Weighted cluster bounds for the periodic Anderson model on the chain at n = 2

Spin-½ electrons move on an infinite one-dimensional lattice. Each site i also has a second orbital, labelled i′. The bonds are j–(j+1). Each site has two bonds.

  H = −Σ_bonds t T_ij + Σ_sites [U₂ d_i′ − v T_ii′],

with T_ij = Σ_σ (c†_iσ c_jσ + h.c.), n_i = n_i↑ + n_i↓ and d_i = n_i↑ n_i↓. Here t = 1, U₂ = 8 and v = 2. There are n = 2 electrons per site, and e is the ground-state energy per site. How well do clusters of 2 to 4 sites, and stars, bound e from below?

Bounds are rounded outwards (lower ones down, upper ones up), and levels are rounded down unless marked “about”. Unless stated otherwise, gaps and percentages come from the printed numbers.

Single bonds. Sharing each site's terms equally among its bonds writes H as a sum of two-site operators h.
  1 per cell: h = −(T_11′ + T_12 + T_22′) + 4(d_1′ + d_2′). With N = 0 to 8 electrons the lowest levels are 0, −0.5 − 0.5√5 ≥ −1.6181, −3.1715, −3.6274, −3.6372, −2.3788, −0.5049, 5.5 − 0.5√13 ≥ 3.6972 and 8.
A bond holds N = 4 on average, and that level lies on the levels' lower convex hull, so e ≥ −3.6372.

Stars. Give each site its own terms, with μ = 1.4, and half of each of its bonds. Its neighbours then enter through a single orbital 2, with hopping ½√(Σt²).
  Σt² = 2 × 1², so h = −√0.5 T_12 − 2 T_11′ + 8 d_1′ − 1.4(n_1 + n_1′), with lowest levels 0, −3.4733, −6.2579, −6.2616, −6.2109, −4.6759 and 2.4 for N = 0 to 6.
So e ≥ −6.2616 + 1.4 × 2 = −3.4616.

Upper bounds come from trial states. Uncorrelated sites, filled at random so as to minimize just the on-site terms, have energy about −3.20775. A Hartree–Fock state with no appreciable local spins and about equal densities on all sites gives e ≤ −3.13840. Matrix-product states of bond dimension 16 and 40 give e ≤ −3.41810 and −3.41835. A gap is the distance from a lower bound to −3.41835, relative to the energy −3.20775 + 3.41835 = 0.21060 gained over the uncorrelated sites.

Anderson's clusters. Averaging a ground state over the lattice's symmetries keeps its energy and gives equivalent terms equal means. So if a cluster operator h has the same total coefficient, for each type of term, as one cell of H − μ Σ (n_i + n_i′), then e − 2μ = ⟨h⟩, which is at least the lowest level λ of h over all sectors of particle number and Sᶻ. Each bound has its own best μ, and a cluster's means refer to a mixture of the lowest states of h with the right density. The table gives the lower bound on e when each total is shared equally, and when the shares are optimized.
row | sites | bonds | largest sector | equal weights | optimized | gap | seconds
(a) | 0 1 2 | 2 | 400 | −3.52435 | −3.43958 | 10% | 0.5
(b) | 0 1 2 3 | 3 | 4900 | −3.48855 | −3.42345 | 2.4% | 12
Optimized, (a) with 3 sites beats every equal-weight row.

Number the sites as listed, from 1. Row (a) has bonds 12 23. In its certificate, at μ = 1.12, h is the sum over rows of the coefficient times the average of the operators.
operators | equal share | mean at equal shares (uncertified) | optimized coefficient, rounded
T_ii′, total −2:
  T_11′, T_33′ | 2/3 | 1.63 | −0.13
  T_22′ | 1/3 | 1.52 | −1.87
d_i′, total 8:
  d_1′, d_3′ | 2/3 | 0.04 | 0.51
  d_2′ | 1/3 | 0.04 | 7.49
n_i, total −1.12:
  n_1, n_3 | 2/3 | 1.35 | −0.15
  n_2 | 1/3 | 1.30 | −0.97
n_i′, total −1.12:
  n_1′, n_3′ | 2/3 | 0.66 | −0.08
  n_2′ | 1/3 | 0.69 | −1.04
The terms that leave no choice add −(T_12 + T_23)/2.
With 0, 1, 2, … electrons the lowest levels are about 0.00, −2.96, −5.29, −5.42, −5.53, −5.62, −5.680, −5.640, −5.57, −5.34, −5.11, −3.38, 3.52. The proved minimum gives e ≥ −5.67959 + 1.12 × 2 = −3.43959. A separate certificate, not shown, has less rounded coefficients, and its own minimum over all particle numbers gives −3.43958. Equal weights let ⟨T_11′⟩ exceed ⟨T_22′⟩ by 0.11, and the optimum brings both to about 1.62.

Reweighting (a) gains 0.08477, or 80% of its gap at equal weights. By the unrounded bounds of separate runs, reweighting only T_ii′ gives 13% of that gain, only n_i with n_i′ gives 2% and only d_i′ gives under 1%. Reweighting all but T_ii′ gives 3%, all but n_i with n_i′ gives 50% and all but d_i′ gives 24%.

The gap 0.02123 of (a) splits among the terms of H by the difference of their uncertified means:
term | coefficient per site | mean in the bound | in the best trial state | part of the gap
T_ii′ | −2 | 1.6205 | 1.6443 | −0.048
T_ij | −1 | 0.4799 | 0.4173 | 0.063
d_i′ | 8 | 0.0352 | 0.0360 | 0.006

Result: −3.42345 ≤ e ≤ −3.41835, a gap of 2.4%. The lower bound comes from row (b), by a separate certificate that is not shown.